How low can the lattice energy of rigid-ion ZnGa₂O₄ be, over all crystal structures?

Ions are modelled as classical hard spheres with central point charges: Zn²⁺ of radius 0.6 Å, Ga³⁺ of radius 0.6 Å and O²⁻ of radius 1.4 Å. Two ions that don't overlap have the energy Z_i Z_j/r, with r in Å, so the unit is e²/(4πε₀ Å), about 14.4 eV. The radii only define a model, which needn't reproduce a real compound. Bound E₀, the infimum of the Ewald energy per formula unit over all periodic arrangements with the composition ZnGa₂O₄, at any density and with any cell.

Bounds are rounded outwards (lower ones down, upper ones up), and the separate crystals' energies up. Gaps come from the printed bounds, as does the final percentage saved, which is rounded up.

Onsager spreads each charge over its ion's surface. By Newton's theorem no pair energy changes, and the total with the self-energies Z²/(2R) is a nonnegative field energy. So E₀ ≥ −(4/0.6 + 18/0.6 + 16/1.4)/2 ≈ −(6.6667 + 30 + 11.4286)/2 ≥ −24.05. Shells of like sign may overlap, since that only lowers their repulsion. So the cations' shells can grow by δ if the anions' shrink by δ. The best δ solves 4/(0.6 + δ)² + 18/(0.6 + δ)² = 16/(1.4 − δ)², and δ = 0.48 gives E₀ ≥ −(4/1.08 + 18/1.08 + 16/0.92)/2 ≈ −(3.7037 + 16.6667 + 17.3913)/2 ≥ −18.89.

The contact distances are Zn–Zn 1.2, Zn–Ga 1.2, Zn–O 2, Ga–Ga 1.2, Ga–O 2, O–O 2.8, and the radius ratios are 0.43 and 0.43. Each structure type (or its antitype) below has its free parameters tuned within a range and is shrunk until ions touch. Only the nearest shells are listed.
type | O around Zn | O around Ga | touching, to 0.5% | volume (Å³) | E, at most
spinel | 4 at 2.01, 12 at 3.60 | 6 at 2.07, 2 at 3.58 | O–O | 79.7 | −15.337
K₂NiF₄ (c/a = 2.8) | 4 at 2.00, 2 at 2.08 | 1 at 2.00, 4 at 2.51 | Zn–O, Ga–O | 89.6 | −13.931
The first is Fd-3m (origin choice 1) with a = 8.608, Zn at (0, 0, 0), Ga at (5/8, 5/8, 5/8), O at (0.385, 0.385, 0.385). Separate crystals, ZnO (rock salt type, −3.495) + Ga₂O₃ (corundum type, −12.260), give −15.755, which is lower.
The spinel type lies 3.553 above the better smearing bound. No shells overlap in it, so all of that is field energy.

More generally, replace each pair energy by a smooth h_ij(r) that is no larger beyond contact. If the matrix of Fourier transforms ĥ_ij(k) is positive semidefinite, the sum of h over all pairs and self-pairs is a sum of squares over k, so E₀ ≥ −[h_ZnZn(0) + 2h_GaGa(0) + 4h_OO(0)]/2. A semidefinite program takes h_ij as a Gaussian-smoothed pair energy plus a polynomial in r² times a Gaussian, and interval arithmetic verifies it. Its dual is the relaxed optimum, a set of neighbour shells (uncertified, and counted only above 0.02 neighbours) that no crystal need have. Gaps are relative to the best lattice energy found.
method | O touching Zn | O touching Ga | h_ZnZn(0), h_GaGa(0), h_OO(0) | lower bound | gap | seconds (per Gaussian width)
ionic radii | – | – | 6.667, 15.000, 2.857 | −24.05 | 53% | –
shifted radii | – | – | 3.704, 8.333, 4.348 | −18.89 | 20% | –
degree 3 | 5.11 | 7.66 | 2.9308, 6.5940, 4.3135 | −16.687 | 5.9% | 0.4
degree 7 | 4.58 | 6.88 | 2.773, 6.240, 4.327 | −16.281 | 3.3% | 0.8
degree 15 | 4.51 | 6.76 | 2.797, 6.293, 4.267 | −16.226 | 3.0% | 1.8
degree 23 | 4.51 | 6.76 | 2.7963, 6.2916, 4.2673 | −16.225 | 3.0% | 3.2
So −16.225 ≤ E₀ ≤ −15.755.

nearest shells | relaxed optimum | spinel type
Zn around Zn | 10.4 at 3.14, 1.49 at 3.88 | 4 at 3.73, 12 at 6.09
Ga around Zn | 1.51 at 3.14, 6.2 at 5.22 | 12 at 3.57, 16 at 5.59
O around Zn | 4.51 at 2.00, 7.99 at 3.53 | 4 at 2.01, 12 at 3.60
Ga around Ga | 12.1 at 3.14, 1.48 at 3.88 | 6 at 3.04, 12 at 5.27
O around Ga | 6.76 at 2.00, 12 at 3.53 | 6 at 2.07, 2 at 3.58
O around O | 12.3 at 2.80, 9.97 at 4.18 | 3 at 2.80, 6 at 3.05
Without the hard cores between like charges, the bound falls to −16.86, and the optimum has O–O pairs at 2.42.

So forming ZnGa₂O₄ from the separate crystals above can save at most 3.0% of their lattice energy.